A wire network of six cells at flux 1/3 per square

· 1 · · ·
2 3 4 4 ·
5 5 4 4 6
5 5 · · ·

Equal digits mark the unit squares of one cell, and thin wires follow the cells' outlines. With f = 1/3 flux quanta per square, bound the lowest eigenvalue λ of (−i d/ds − a)², where a is the vector potential along a wire and junctions are Kirchhoff. In a superconductor, λ sets the Little–Parks shift of Tc.

Bounds are rounded outwards (lower ones down, upper ones up). Percentages come from the printed bounds.

From the picture's lower left corner, the junctions are at A(1, 3), B(2, 3), C(0, 2), D(1, 2), E(2, 2), F(4, 2), G(2, 1), H(4, 1). A ring of length P whose flux is δ from an integer costs at least (2πδ/P)². Share out each wire's kinetic energy among rings:

cells enclosed | wires | P | flux | level | share | share×level ≥
1 | AB AB′ | 4 | 1/3 | π²/36 | 1/2 | 0.1370
2 | AC AD CD | 4 | 1/3 | π²/36 | 1/2 | 0.1370
4 | BE BF EG FH GH | 8 | 4/3 | π²/144 | 1/2 | 0.0342
5 | CD CG DE EG | 8 | 4/3 | π²/144 | 1/2 | 0.0342
6 | FH FH′ | 4 | 1/3 | π²/36 | 1/2 | 0.1370
1, 3 | AB′ AD BE DE | 6 | 2/3 | π²/81 | 1/2 | 0.0609
2, 3, 4, 5, 6 | AB AC BF CG FH′ GH | 16 | 11/3 | π²/576 | 1/2 | 0.0085

No wire's shares may exceed 1 in all, and each wire collects share×level from every ring through it. The phase θ is for later.

wire | cells beside it | ℓ | θ = 2πf∫x dy | share used | cost per probability
AB | 1, 3 | 1 | 0 | 1 | 0.1370 + 0.0085 = 0.1455
AB′ | 1 | 3 | −2π/3 | 1 | 0.1370 + 0.0609 = 0.1979
AC | 2 | 2 | 0 | 1 | 0.1370 + 0.0085 = 0.1455
AD | 2, 3 | 1 | −2π/3 | 1 | 0.1370 + 0.0609 = 0.1979
BE | 3, 4 | 1 | −4π/3 | 1 | 0.0342 + 0.0609 = 0.0951
BF | 4 | 3 | −8π/3 | 1 | 0.0342 + 0.0085 = 0.0427
CD | 2, 5 | 1 | 0 | 1 | 0.1370 + 0.0342 = 0.1712
CG | 5 | 5 | 4π/3 | 1 | 0.0342 + 0.0085 = 0.0427
DE | 3, 5 | 1 | 0 | 1 | 0.0342 + 0.0609 = 0.0951
EG | 4, 5 | 1 | −4π/3 | 1 | 0.0342 + 0.0342 = 0.0684
FH | 4, 6 | 1 | −8π/3 | 1 | 0.0342 + 0.1370 = 0.1712
FH′ | 6 | 3 | −10π/3 | 1 | 0.1370 + 0.0085 = 0.1455
GH | 4 | 2 | 0 | 1 | 0.0342 + 0.0085 = 0.0427

The cheapest wire bounds the whole, so λ ≥ 0.0427, set by BF, CG and GH. From above, London's trial state has constant modulus. If its phase winds (0, 0, 1, 1, 1, 0) times around the cells, its loop currents 2πj obey Kirchhoff's equations, with lengths as resistances and winding − flux as the source:

4j₁ − j₃ = −1/3
4j₂ − j₃ − j₅ = −1/3
−j₁ − j₂ + 4j₃ − j₄ − j₅ = 1 − 1/3
−j₃ + 8j₄ − j₅ − j₆ = 1 − 4/3
−j₂ − j₃ − j₄ + 8j₅ = 1 − 4/3
−j₄ + 4j₆ = −1/3

Thus j ≈ (−0.054411, −0.064610, 0.115688, −0.044100, −0.040794, −0.094358), and Σj×(right side) ≈ 0.1765. Times 4π², over the total length 25, this gives λ ≤ 0.2788. The windings (0, 0, 0, 1, 2, 0) give the next-lowest value, 0.3312.

Solving on each wire gives an exact count. The levels below k² number Σ⌊kℓ/π⌋ plus the negative pivots of the Hermitian matrix with diagonal Σ cot kℓ and off-diagonals −Σexp(iθ)/sin kℓ.

Here every kℓ is below π, so only the pivots count.

k | pivots, A to H | count
0.4074 | 5.94, 4.55, 2.38, 3.54, 4.38, 2.72, 0.710, 1.2×10⁻⁵ | 0
0.4075 | 5.94, 4.55, 2.38, 3.54, 4.38, 2.72, 0.707, −0.0070 | 1

The count gives 0.165974 ≤ λ ≤ 0.166057. The rings reach 26% of that upper bound, and London's exceeds it by 68%.

The three methods at this and other fields:

flux f | rings' bound, best shares | λ | London's bound | windings
1/20 | 0.0206 | 0.0339 to 0.0340 | 0.0349 | (0, 0, 0, 0, 0, 0)
1/10 | 0.0427 | 0.0876 to 0.0877 | 0.111 | (0, 0, 0, 0, 1, 0)
1/5 | 0.0322 | 0.0761 to 0.0762 | 0.0896 | (0, 0, 0, 1, 1, 0)
3/10 | 0.0654 | 0.139 to 0.140 | 0.249 | (0, 0, 1, 1, 1, 0)
1/3 | 0.0446 | 0.165974 to 0.166057 | 0.279 | (0, 0, 1, 1, 1, 0)
2/5 | 0.0643 | 0.176 to 0.177 | 0.343 | (1, 0, 0, 2, 2, 0)
1/2 | 0.0745 | 0.139 to 0.140 | 0.326 | (0, 0, 1, 2, 2, 0)